The anatomy of a DQG certificate for singlet ScOH with Sc–O–H at 120°, (10e, 11o)

The model geometry, chosen for the singlet, is linear, with these bond lengths in Å: Sc–O 1.78; O–H 0.97. From there the angle Sc–O–H is set to 120°. H is the Coulomb Hamiltonian of 10 electrons in the 11 natural orbitals of a ¹A′ CASSCF/cc-pVDZ solution, with 10 inner orbitals (8 a′, 2 a″) kept full. This finite model is defined by its integrals in double precision, and its lower bounds say nothing about the continuum.

Orbitals (Cs labels; main atomic weights; outer means beyond the valence shells):
1 (a′): mainly s; O 2s 85%, H 1s 9%
2 (a′): σ(O–H); O 2p 72%, H 1s 23%
3 (a′), 4 (a″): O 2p
5 (a′): Sc 4s
6 (a′), 7 (a″): outer Sc p
8 (a″), 9 (a′): partly outer O p
10 (a′): σ*(O–H); H 1s 46%, O 2p 22%, non-valence 19%
11 (a′): partly outer O s

The determinant Φ with occupations |22222000000⟩ lies at −835.2276 hartree. E is H's lowest singlet eigenvalue, in millihartree (mEh) from there, and −E will be called the correlation energy. Which spin and symmetry blocks of the D, Q and G conditions carry the lower bound, and which squares hold its slack?

Energy bounds are rounded outwards (lower ones down, upper ones up). The gaps and percentages that follow come from the printed numbers, except the channels' shares in Φ and Ψ, which are rounded to add up to 100%.

⟨H⟩ is linear in the one- and two-electron density matrices (the moments), so its minimum under conditions that every state obeys is a lower bound, here certified in interval arithmetic. The minimizing moments are called the optimum. With annihilators a, occupations n = a†a and their total N, ⟨B†B⟩ ≥ 0 for any linear combination B of monomials aa (D), a†a† (Q) or a†a (G). The moments are spin-invariant, and obey the sum rules ⟨X(N − 10)⟩ = ⟨XS_z⟩ = 0 for X = 1 or a†a. So the 10 electrons form 15 singlet and 30 triplet pairs, and the 12 holes 21 and 45. The singlet operators are P(p,q) = (a_p↑a_q↓ + a_q↑a_p↓)/√2, P(p,p) = a_p↑a_p↓ and C(p,q) = (a†_p↑a_q↑ + a†_p↓a_q↓)/√2, and the triplets are represented by R(p,q) = a_p↑a_q↑ and M(p,q) = a†_p↑a_q↓. Each condition thus splits into a singlet and a triplet channel, which are matrices with a row for each operator.

Full CI (30,744 ¹A′ functions) gives a state Ψ with the leading weights |22222000000⟩ 0.867, |22220200000⟩ 0.047, |22220020000⟩ 0.040, |22112001100⟩ 0.0065, |20222000020⟩ 0.0044, |21212001010⟩ 0.0044 and occupations 1.987, 1.974, 1.973, 1.972, 1.817, 0.099, 0.085, 0.028, 0.027, 0.025, 0.014. Ψ proves E ≤ −164.34 and is numerically exact, so a lower bound's gap to that is its own slack. DQG gives E ≥ −178.30 in 7.7 s, a gap of 13.96 mEh, or 8.5% of the correlation energy.

The multipliers found write H − L = Σ w B†B, with L the bound and w ≥ 0 in mEh, up to the sum rules and the spin average. So in Φ the squares add up to −L = 178.3 mEh. These are the largest, with the leading terms of each normalized B (all such details are uncertified).
block | terms of B that annihilate Φ | its other terms | w | ⟨B†B⟩ in Φ | product
G singlet A′ | 0.41 C(1,11) − 0.41 C(3,9) + 0.39 C(2,10) + … | 0.30 C(5,5) − 0.12 C(1,1) − 0.12 C(8,4) − 0.11 C(9,3) + 0.10 C(10,2) + … | 2448 | 0.042 | 103
G triplet A′ | 0.52 M(2,10) + 0.49 M(1,11) − 0.48 M(3,9) + … | 0.06 M(8,4) − 0.06 M(10,2) + 0.06 M(9,3) − 0.04 M(11,1) − 0.01 M(10,1) + … | 912 | 0.013 | 11.9
D singlet A′ | 0.67 P(6,6) + 0.66 P(7,7) − 0.11 P(10,10) + … | 0.30 P(5,5) + … | 101 | 0.092 | 9.29
G singlet A′ | 0.88 C(5,6) + 0.28 C(1,11) − 0.16 C(2,10) + … | 0.20 C(6,5) + 0.05 C(5,5) − 0.05 C(2,2) + … | 160 | 0.043 | 6.88
That is 74% of the sum.

In Ψ they add up to the gap, and the bound would be exact if every B annihilated Ψ. These are the largest there.
block | terms of B that annihilate Φ | its other terms | w | ⟨B†B⟩ in Ψ | product
G singlet A″ | 0.60 C(1,8) − 0.51 C(4,11) + 0.42 C(1,4) + … | 0.03 C(8,1) − 0.02 C(11,4) − 0.01 C(10,4) | 772 | 0.0011 | 0.849
G singlet A′ | 0.60 C(1,9) − 0.52 C(3,11) + 0.43 C(1,3) + … | 0.04 C(3,3) + 0.03 C(9,1) − 0.03 C(11,3) − 0.02 C(5,5) − 0.02 C(2,2) + … | 772 | 0.0011 | 0.849
G singlet A′ | 0.50 C(1,2) + 0.42 C(2,10) + 0.33 C(11,10) + … | 0.27 C(2,2) − 0.21 C(5,5) + 0.05 C(10,2) + … | 864 | 0.00095 | 0.821
G singlet A′ | 0.41 C(1,11) − 0.41 C(3,9) + 0.39 C(2,10) + … | 0.30 C(5,5) − 0.12 C(1,1) − 0.12 C(8,4) − 0.11 C(9,3) + 0.10 C(10,2) + … | 2448 | 0.00033 | 0.808
That is 24% of the sum.

Each channel's share of those two sums, over all its squares before rounding, and the bound without it:
channel | rows | in Φ | in Ψ | E ≥ without it | factor on the gap
D singlet | 66 | 8% | 6% | −185.4 | ×1.51
D triplet | 55 | < 1% | 8% | −183.49 | ×1.37
Q singlet | 66 | 5% | 6% | −184.6 | ×1.45
Q triplet | 55 | < 1% | 1% | −178.39 | ×1.01
G singlet | 121 | 76% | 61% | −1936 | ×127
G triplet | 121 | 11% | 18% | −192.4 | ×2.01

Without the G singlet, the optimum violates G, for example on orbitals 2 [σ(O–H)], 7 [outer Sc p] and 10 [σ*(O–H)]. Take B₁ = a†₁₀↑a₇↑ and B₂ = a†₂↑a₇↑.
rounded mean of | Ψ | optimum
B₁†B₁ = n₇↑(1−n₁₀↑) = n₇↑ − n₇↑n₁₀↑ | 0.042 | 0.215
B₂†B₂ = (1−n₂↑)n₇↑ = n₇↑ − n₂↑n₇↑ | 0.001 | 0.108
B₁†B₂ = −n₇↑a†₂↑a₁₀↑ | 0.000 | 0.210
In the last column the cross term's size exceeds the Cauchy–Schwarz limit √(0.215×0.108) = 0.152. For B = B₁ − B₂, ⟨B†B⟩ = 0.215 + 0.108 − 2×0.210 = −0.097, against 0.043 in Ψ.

Without the G triplet, the optimum violates G, for example on orbital 5 [Sc 4s]. For B = a†₅↑a₅↓, B†B = (1−n₅↑)n₅↓ = n₅↓ − n₅↑n₅↓ has the rounded mean 0.000 in Ψ, but −0.009 in that optimum.

Without the D singlet, the optimum violates D, for example on orbitals 5 [Sc 4s] and 6, 7 [outer Sc p]. Take B₁ = a₅↓a₅↑, B₂ = a₆↓a₆↑ and B₃ = a₇↓a₇↑.
rounded mean of | Ψ | optimum
B₁†B₁ = n₅↑n₅↓ | 0.908 | 0.884
B₂†B₂ = n₆↑n₆↓ | 0.049 | 0.049
B₃†B₃ = n₇↑n₇↓ | 0.042 | 0.043
B₁†B₂ = a†₅↑a†₅↓a₆↓a₆↑ | −0.211 | −0.230
B₁†B₃ = a†₅↑a†₅↓a₇↓a₇↑ | −0.196 | −0.219
B₂†B₃ = a†₆↑a†₆↓a₇↓a₇↑ | 0.045 | −0.043
For B = B₁ + 2B₂ + 2B₃, the last column gives ⟨B†B⟩ = 0.884 + 4×0.049 + 4×0.043 − 4×0.230 − 4×0.219 − 8×0.043 = −0.888, against 0.004 in Ψ.

Without the Q singlet, the optimum violates Q, for example on orbitals 4 [O 2p] and 8 [partly outer O p]. Take B₁ = a†₈↑a†₈↓ and B₂ = a†₄↑a†₄↓.
rounded mean of | Ψ | optimum
B₁†B₁ = (1−n₈↑)(1−n₈↓) = 1 − n₈↑ − n₈↓ + n₈↑n₈↓ | 0.978 | 0.979
B₂†B₂ = (1−n₄↑)(1−n₄↓) = 1 − n₄↑ − n₄↓ + n₄↑n₄↓ | 0.006 | 0.003
B₁†B₂ = a₈↓a₈↑a†₄↑a†₄↓ = a†₄↑a†₄↓a₈↓a₈↑ | −0.070 | −0.081
In the last column the cross term's size exceeds the Cauchy–Schwarz limit √(0.979×0.003) = 0.054. For B = B₁ + 9B₂, ⟨B†B⟩ = 0.979 + 81×0.003 − 18×0.081 = −0.236, against 0.204 in Ψ.

Without the D triplet, the optimum violates D, for example on orbitals 6, 7 [outer Sc p] and 8, 9 [partly outer O p]. Take B₁ = a₉↑a₈↑ and B₂ = a₇↑a₆↑.
rounded mean of | Ψ | optimum
B₁†B₁ = n₈↑n₉↑ | 0.0016 | 0.0032
B₂†B₂ = n₆↑n₇↑ | 0.0000 | 0.0027
B₁†B₂ = a†₈↑a†₉↑a₇↑a₆↑ | 0.0000 | 0.0063
In the last column the cross term's size exceeds the Cauchy–Schwarz limit √(0.0032×0.0027) = 0.0029. For B = B₁ − B₂, ⟨B†B⟩ = 0.0032 + 0.0027 − 2×0.0063 = −0.0067, against 0.0016 in Ψ.

Dropping a single symmetry block of G gives these lower bounds, and factors on the gap.
symmetry | rows | singlet | triplet
A′ | 73 | −1916 (×125) | −191.7 (×1.96)
A″ | 48 | −194.3 (×2.15) | −178.93 (×1.05)